Choosing moments to bound the energy of a nine-site piece of the triangular lattice in the attractive Hubbard model

The sites, with one orbital each, lie on a triangular grid:

   1   2   3
 4   5   6   7   8
               9

The 14 nearest-neighbour bonds are 1–2–3, 4–5–6–7–8–9, 1–4, 1–5, 2–5, 2–6, 3–6, 3–7 and 7–9. The Hamiltonian is H = −t Σ hᵢⱼ + Σ εᵢnᵢ + U Σ nᵢ↑nᵢ↓, where hᵢⱼ = Σσ (c†ᵢσ cⱼσ + h.c.) hops along a bond. Here t = 1 and U = −6, so energies are in units of t. The site energy εᵢ is 2 on site 6, and 0 elsewhere.

E₀ is the lowest energy of this finite lattice model with 10 electrons. Which of 11 families of constraints raise a lower bound on it most?

Bounds are rounded outwards (lower ones down, upper ones up). Unless stated otherwise, gaps and percentages come from the printed numbers.

The one-electron levels are −3.134, −2.212, −1.012, 0.342, 0.782, 1, 1.279, 1.918 and 3.036, so 10 free electrons close a shell below a gap of 0.218, at a total of −10.47. With the interaction, the best determinant found gives E₀ ≤ −32.9971, and a Lanczos vector of spin 0 over 15,876 determinants gives E₀ ≤ −34.0475. Their difference, 1.0504, serves as the correlation energy.

A ground state makes the matrix ⟨A†B⟩ positive semidefinite for A, B in any list of operators, and has ⟨A†(Σnᵢ − 10)⟩ = 0, so the least ⟨H⟩ under these conditions is a lower bound. The first list has 1, cᵢσ, nᵢ, nᵢ↑nᵢ↓, cᵢ↑cᵢ↓, the spins Sᵢ and their adjoints. Averaging over spin rotations and the symmetry (8↔9) leaves 218 unknown moments, and the bound is −40.4669, which up to rounding is the free value plus U for five pairs. No state has the optimal moments found. They make site 8 empty, single and double with probabilities p₀ = 0.579, p₁ = 0.000 and p₂ = 0.421, for which Cauchy–Schwarz limits √(⟨h₇₈⟩² + ⟨h₈₉⟩²) to √(8p₁)(√p₀ + √p₂) = 0.00, yet they have √(0.788² + 1.685²) = 1.86.

At site 1 the equations of motion are
  [c₁↑, H] = −c₂↑ − c₄↑ − c₅↑ − 6n₁↓c₁↑,
  [n₁↓c₁↑, H] = −6n₁↓c₁↑ − (n₁↓c₂↑ − S⁻₁c₂↓ + c†₂↓c₁↑c₁↓) − (n₁↓c₄↑ − S⁻₁c₄↓ + c†₄↓c₁↑c₁↓) − (n₁↓c₅↑ − S⁻₁c₅↓ + c†₅↓c₁↑c₁↓).
They suggest some of these 11 candidates, each taken together with adjoints, spin-rotated images and i ↔ j:
- Hubbard operators: nᵢ↓cᵢ↑ on the 9 sites
- hops: Σσ c†ᵢσ cⱼσ on the 14 bonds
- triplet pairs: cᵢ↑cⱼ↑ on the 14 bonds
- spin-dressed electrons: Sᶻᵢcⱼ↑ + S⁻ᵢcⱼ↓ on the 14 bonds
- pair-dressed holes: c†ⱼ↓cᵢ↑cᵢ↓ on the 14 bonds
- spin-3/2 operators: S⁺ᵢcⱼ↓ on the 14 bonds
- assisted hops: Σσ (nᵢ,−σ − ½)c†ᵢσ cⱼσ on the 14 bonds
- distant charge dressings: nᵢcₖ↑ on the 11 pairs i, k two bonds apart
- distant hops: c†ᵢσ cₖσ′ on the 11 pairs i, k two bonds apart
- two-site density matrices: ρ ⪰ 0 on the 14 bonds
- three-site density matrices: ρ ⪰ 0 on the 21 connected triples

Each round tries every candidate left. The table gives the share of the remaining gap that it closes, and the best is kept. A row ends when its family is kept, and too large means over 3500 moments. Nothing tried in round 6 reaches 2%, so we stop there. Figures for sets whose bounds aren't printed use unrounded values.

candidate | round 1 | round 2 | round 3 | round 4 | round 5 | round 6
Hubbard operators | 84%
hops | 56% | 0% | 10% | 3% | 4% | too large
triplet pairs | 0% | 0% | 0.1% | 4% | 0.4% | 0.5%
spin-dressed electrons | 60% | 30% | 28% | 31%
pair-dressed holes | 0% | 26% | 41%
spin-3/2 operators | 0% | 0% | 14% | 7% | 1% | too large
assisted hops | 62% | 21% | 19% | 8% | 3% | too large
distant charge dressings | 0% | 6% | 9% | 13% | 12%
distant hops | 14% | 0% | 1% | 1% | 0.1% | too large
two-site density matrices | 43% | 21% | 0% | 0% | 0% | 0%
three-site density matrices | 78% | 47%

round | added | moments | largest block | seconds for the kept set | E₀ ≥ | gap/correlation energy
1 | Hubbard operators | 304 | 16 | 0.1 | −35.0536 | 96%
2 | three-site density matrices | 1570 | 16 | 4.1 | −34.5853 | 51%
3 | pair-dressed holes | 1880 | 41 | 6.3 | −34.3625 | 30%
4 | spin-dressed electrons | 2522 | 66 | 6.9 | −34.2640 | 21%
5 | distant charge dressings | 3403 | 84 | 17 | −34.2390 | 18%

The pair-dressed holes work together with the Hubbard operators: they raise the bound by under 0.001 in round 1, but by 0.257 in round 2. Once the Hubbard operators are in, the gain from three-site density matrices falls from 5.018 to 0.4683. Leaving one family out of the final set multiplies its gap by 4.5 (Hubbard operators), 2.0 (three-site density matrices), 1.85 (pair-dressed holes), 1.44 (spin-dressed electrons) and 1.13 (distant charge dressings).

Here are some uncertified moments of the optima found, beside the symmetry-averaged trial state's. Spin correlations are left out where the energy needn't fix them yet.

moment | round 1 | round 2 | round 5 | trial state
⟨n₁⟩ | 1.025 | 0.908 | 0.896 | 0.746
⟨n₂⟩ | 1.183 | 1.109 | 1.096 | 1.111
⟨n₃⟩ | 1.372 | 1.275 | 1.303 | 1.446
⟨n₄⟩ | 1.422 | 1.561 | 1.497 | 1.531
⟨n₅⟩ | 1.121 | 1.036 | 1.026 | 0.904
⟨n₁↑n₁↓⟩ | 0.462 | 0.395 | 0.389 | 0.309
⟨n₂↑n₂↓⟩ | 0.519 | 0.476 | 0.467 | 0.473
⟨n₃↑n₃↓⟩ | 0.623 | 0.564 | 0.582 | 0.657
⟨n₄↑n₄↓⟩ | 0.675 | 0.741 | 0.708 | 0.725
⟨n₅↑n₅↓⟩ | 0.497 | 0.452 | 0.445 | 0.378
⟨h₁₂⟩ | 0.645 | 0.696 | 0.630 | 0.626
⟨h₁₄⟩ | 0.637 | 0.562 | 0.581 | 0.600
⟨h₁₅⟩ | 0.562 | 0.544 | 0.534 | 0.622
⟨h₂₃⟩ | 0.654 | 0.731 | 0.665 | 0.529
⟨h₂₅⟩ | 0.660 | 0.693 | 0.684 | 0.755
⟨S₁·S₂⟩ | – | −0.038 | −0.030 | −0.031
⟨S₁·S₄⟩ | – | −0.027 | −0.028 | −0.029
⟨S₁·S₅⟩ | – | −0.027 | −0.025 | −0.031
⟨S₂·S₃⟩ | – | −0.042 | −0.033 | −0.026

The mean occupations per one-electron orbital, each rounded on its own, are:

level | round 1 | round 2 | round 5 | trial state
−3.134 | 1.934 | 1.855 | 1.826 | 1.801
−2.212 | 1.895 | 1.827 | 1.817 | 1.806
−1.012 | 1.762 | 1.774 | 1.735 | 1.727
0.342 | 1.388 | 1.445 | 1.392 | 1.433
0.782 | 0.828 | 0.762 | 0.728 | 0.562
1.000 | 0.973 | 1.313 | 1.318 | 1.444
1.279 | 0.708 | 0.637 | 0.689 | 0.686
1.918 | 0.434 | 0.317 | 0.414 | 0.460
3.036 | 0.077 | 0.070 | 0.079 | 0.080

With the multipliers checked in interval arithmetic, the families kept give −34.2390 ≤ E₀ ≤ −34.0475. For other values of U, here is the bracket with the first list and Hubbard operators, and the share of it that one more family closes.

U | −8 | −2 | 1 | 2 | 4 | 8 | 16
E₀ ≤ | −43.238 | −17.229 | −7.623 | −5.229 | −1.091 | 4.819 | 13.993
E₀ ≥ | −44.211 | −17.808 | −8.032 | −6.051 | −2.740 | 2.483 | 11.338
hops | 0% | 0% | 0% | 0% | 0% | 0% | 0%
triplet pairs | 0% | 0% | 0% | 0% | 0% | 0% | 0%
spin-dressed electrons | 29% | 38% | 68% | 67% | 62% | 65% | 67%
pair-dressed holes | 28% | 22% | 16% | 9% | 5% | 3% | 2%
spin-3/2 operators | 0% | 0% | 0% | 0% | 0% | 0% | 0%
assisted hops | 24% | 18% | 21% | 20% | 20% | 35% | 54%
distant charge dressings | 7% | 5% | 5% | 4% | 2% | 2% | 4%
distant hops | 0% | 0% | 0% | 0% | 0% | 0% | 0%
two-site density matrices | 21% | 22% | 26% | 22% | 21% | 36% | 53%
three-site density matrices | 49% | 44% | 54% | 52% | 49% | 58% | 69%